Intermediate Hamiltonians for the cut-off Coulomb potential in two dimensions

In the continuum in two dimensions, H = −½∇² + V(r) in atomic units, with V(r) = −1/(r + 0.25). Bound the lowest level E with |m| = 1 and with |m| = 2, by splitting off a solvable Coulomb Hamiltonian H₀ and projecting the rest on N functions. Errors, in brackets, are relative to the binding energy.

Bounds are rounded outwards (lower ones down, upper ones up), and the Sturmians' κ and Z in the safe direction. Errors come from the printed numbers.

Write H = H₀ + W with W > 0. By Cauchy–Schwarz, W ≥ Σ|i⟩(B⁻¹)ᵢⱼ⟨j| for any N functions, where Bᵢⱼ = ⟨i|1/W|j⟩. Bazley takes H₀'s lowest eigenstates, so the levels are bounded below by those of an N×N matrix, but capped at the first level of H₀ that is left out. Ritz's upper bound uses ⟨i|W|j⟩ in place of B⁻¹. Integrals and eigenvalues are enclosed in interval arithmetic, and errors are measured from the middle of a validated node count's interval. The tables give that matrix's lowest eigenvalue, the cap, and the resulting bounds.

For |m| = 1, −0.17468487 < E < −0.17468486, and the next level is between −0.06897 and −0.06896. The base potential −1/r leaves W = 1/(r(1 + 4r)), with 1/W = r + 4r². H₀'s levels begin −2/9, −0.08 and −2/49, and its first two reduced radial functions are r^(3/2) e^(−2r/3) and (1 − 4r/15)r^(3/2) e^(−2r/5). In the first, ⟨1/W⟩ = 48, whose inverse 0.0208333 replaces ⟨W⟩ ≈ 0.0589038. For N = 2, with normalized functions, B ≈ [[48.0000, −42.5609], [−42.5609, 384.000]] and B⁻¹ ≈ [[0.0231039, 0.00256074], [0.00256074, 0.00288799]].
N | matrix's lowest | cap | lower | Ritz | lower, next level
1 | −0.2014 | −0.08 | −0.202 (16%) | −0.163 (6.7%) | −0.0800 (16%)
2 | −0.1992 | −2/49 | −0.200 (14%) | −0.1678 (3.9%) | −0.0771 (12%)
3 | −0.1984 | −2/81 | −0.199 (14%) | −0.1686 (3.5%) | −0.0766 (11%)
4 | −0.1981 | −2/121 | −0.199 (14%) | −0.1690 (3.3%) | −0.0764 (11%)
6 | −0.1978 | −2/225 | −0.198 (13%) | −0.1692 (3.1%) | −0.0763 (11%)

The deeper base −4.4/r, tuned for N = 6, has the levels −968/225, −1.5488 and −968/1225. In its lowest state, ⟨1/W⟩ ≈ 0.1866597, whose inverse 5.35734 replaces ⟨W⟩ ≈ 7.38531. For N = 2, with normalized functions, B ≈ [[0.1866597, −0.07260837], [−0.07260837, 0.5835358]] and B⁻¹ ≈ [[5.62983, 0.700511], [0.700511, 1.80085]].
N | matrix's lowest | cap | lower | Ritz | lower, next level
1 | 1.055 | −1.5488 | −1.55 (787%) | 3.09 (1870%) | −1.55 (2150%)
2 | −0.0933 | −968/1225 | −0.791 (353%) | −0.041 (77%) | −0.791 (1050%)
3 | −0.17231 | −968/2025 | −0.479 (174%) | −0.1674 (4.2%) | −0.479 (595%)
4 | −0.175618 | −0.32 | −0.320 (83%) | −0.17377 (0.52%) | −0.320 (364%)
6 | −0.175637 | −968/5625 | −0.17564 (0.55%) | −0.17382 (0.50%) | −0.173 (151%)
The cap sets the lower bound on E at N = 1, 2, 3 and 4.

Bound Coulomb states are not complete, but the Sturmians Sₙ, which are r^(3/2) e^(−κr) times Laguerre polynomials orthonormal in the weight 1/r, are. With a base −Z/r, they make H₀ + ½κ² diagonal, with entries κ(n + 1.5) − Z for n = 0, 1, …. Projecting W on Sₙ/r then proves E ≥ −½κ² if that diagonal plus B⁻¹ is positive, and no omitted entry is negative. Any Z ≥ 1 keeps W positive, and Z is taken about as large as the omitted entries allow. The Ritz column uses its own κ, at which −½κ² is its result. For N = 1, κ = 0.59182 and Z = 1.47 give the entries −0.58227 and 0.00955, and B⁻¹ ≈ 0.582284 lifts the first to 0.000014. For N = 2, κ = 0.59124 and Z = 2 give the entries −1.11314, −0.5219 and 0.06934. Then B ≈ [[0.89641904, −0.044088826], [−0.044088826, 0.90858608]], and the sum [[0.00507845, 0.0542612], [0.0542612, 0.581344]] has determinant 8.0×10⁻⁶.
N | κ | Z | lower | Sturmian Ritz | time
1 | 0.59182 | 1.47 | −0.17513 (0.25%) | −0.1723 (1.4%) | 0.1 s
2 | 0.59124 | 2 | −0.174783 (0.056%) | −0.17435 (0.19%) | 0.3 s
3 | 0.591116 | 2.6 | −0.174710 (0.014%) | −0.174587 (0.056%) | 0.5 s
4 | 0.59109 | 3.2 | −0.1746937 (0.0051%) | −0.174649 (0.021%) | 0.8 s
6 | 0.5910779 | 4.4 | −0.1746866 (0.00099%) | −0.1746765 (0.0048%) | 1.3 s
From below, one Sturmian beats the best result with six bound states.

For |m| = 2, −0.073127221 < E < −0.073127220, and the next level is between −0.03827 and −0.03826. With the base −1/r, H₀'s levels begin −0.08, −2/49 and −2/81, and its first two reduced radial functions are r^(5/2) e^(−2r/5) and (1 − 4r/35)r^(5/2) e^(−2r/7). In the first, ⟨1/W⟩ = 270, whose inverse 0.00370370 replaces ⟨W⟩ ≈ 0.00751252. For N = 2, with normalized functions, B ≈ [[270.0000, −209.3654], [−209.3654, 1266.000]] and B⁻¹ ≈ [[0.00424852, 0.000702601], [0.000702601, 0.000906082]].
N | matrix's lowest | cap | lower | Ritz | lower, next level
1 | −0.07630 | −2/49 | −0.0763 (4.3%) | −0.07248 (0.89%) | −0.0409 (6.9%)
2 | −0.07577 | −2/81 | −0.0758 (3.7%) | −0.07277 (0.49%) | −0.0399 (4.3%)
3 | −0.07557 | −2/121 | −0.0756 (3.4%) | −0.07283 (0.41%) | −0.0398 (4.0%)
4 | −0.07547 | −2/169 | −0.0755 (3.2%) | −0.07286 (0.37%) | −0.0397 (3.8%)
6 | −0.07538 | −2/289 | −0.0754 (3.1%) | −0.07288 (0.34%) | −0.0396 (3.5%)

The deeper base −3.2/r, tuned for N = 6, has the levels −0.8192, −512/1225 and −512/2025. In its lowest state, ⟨1/W⟩ ≈ 1.0215636, whose inverse 0.978892 replaces ⟨W⟩ ≈ 1.19468. For N = 2, with normalized functions, B ≈ [[1.021564, −0.3580567], [−0.3580567, 2.296364]] and B⁻¹ ≈ [[1.03548, 0.161456], [0.161456, 0.460646]].
N | matrix's lowest | cap | lower | Ritz | lower, next level
1 | 0.1597 | −512/1225 | −0.418 (472%) | 0.376 (614%) | −0.418 (992%)
2 | −0.05382 | −512/2025 | −0.253 (246%) | −0.0433 (41%) | −0.253 (561%)
3 | −0.072309 | −512/3025 | −0.1693 (132%) | −0.0715 (2.2%) | −0.170 (344%)
4 | −0.0731432 | −512/4225 | −0.1212 (66%) | −0.073093 (0.047%) | −0.1212 (217%)
6 | −0.0731474 | −512/7225 | −0.073148 (0.028%) | −0.073102 (0.034%) | −0.0709 (85%)
The cap sets the lower bound on E at N = 1, 2, 3 and 4.

With Sturmians, the entries are κ(n + 2.5) − Z. For N = 1, κ = 0.382512 and Z = 1.33 give the entries −0.37372 and 0.008792, and B⁻¹ ≈ 0.37372029 lifts the first to 2.9×10⁻⁷. For N = 2, κ = 0.382444 and Z = 1.72 give the entries −0.76389, −0.381446 and 0.000998. Then B ≈ [[1.30832048, −0.0316523223], [−0.0316523223, 1.31164587]], and the sum [[0.000895218, 0.0184556], [0.0184556, 0.381400]] has determinant 8.3×10⁻⁷.
N | κ | Z | lower | Sturmian Ritz | time
1 | 0.382512 | 1.33 | −0.073158 (0.042%) | −0.07296 (0.23%) | 0.1 s
2 | 0.382444 | 1.72 | −0.0731318 (0.0063%) | −0.073105 (0.030%) | 0.3 s
3 | 0.3824352 | 2.1 | −0.0731284 (0.0016%) | −0.0731213 (0.0081%) | 0.6 s
4 | 0.3824337 | 2.4 | −0.07312777 (0.00075%) | −0.0731252 (0.0028%) | 0.8 s
From below, two Sturmians beat the best result with six bound states.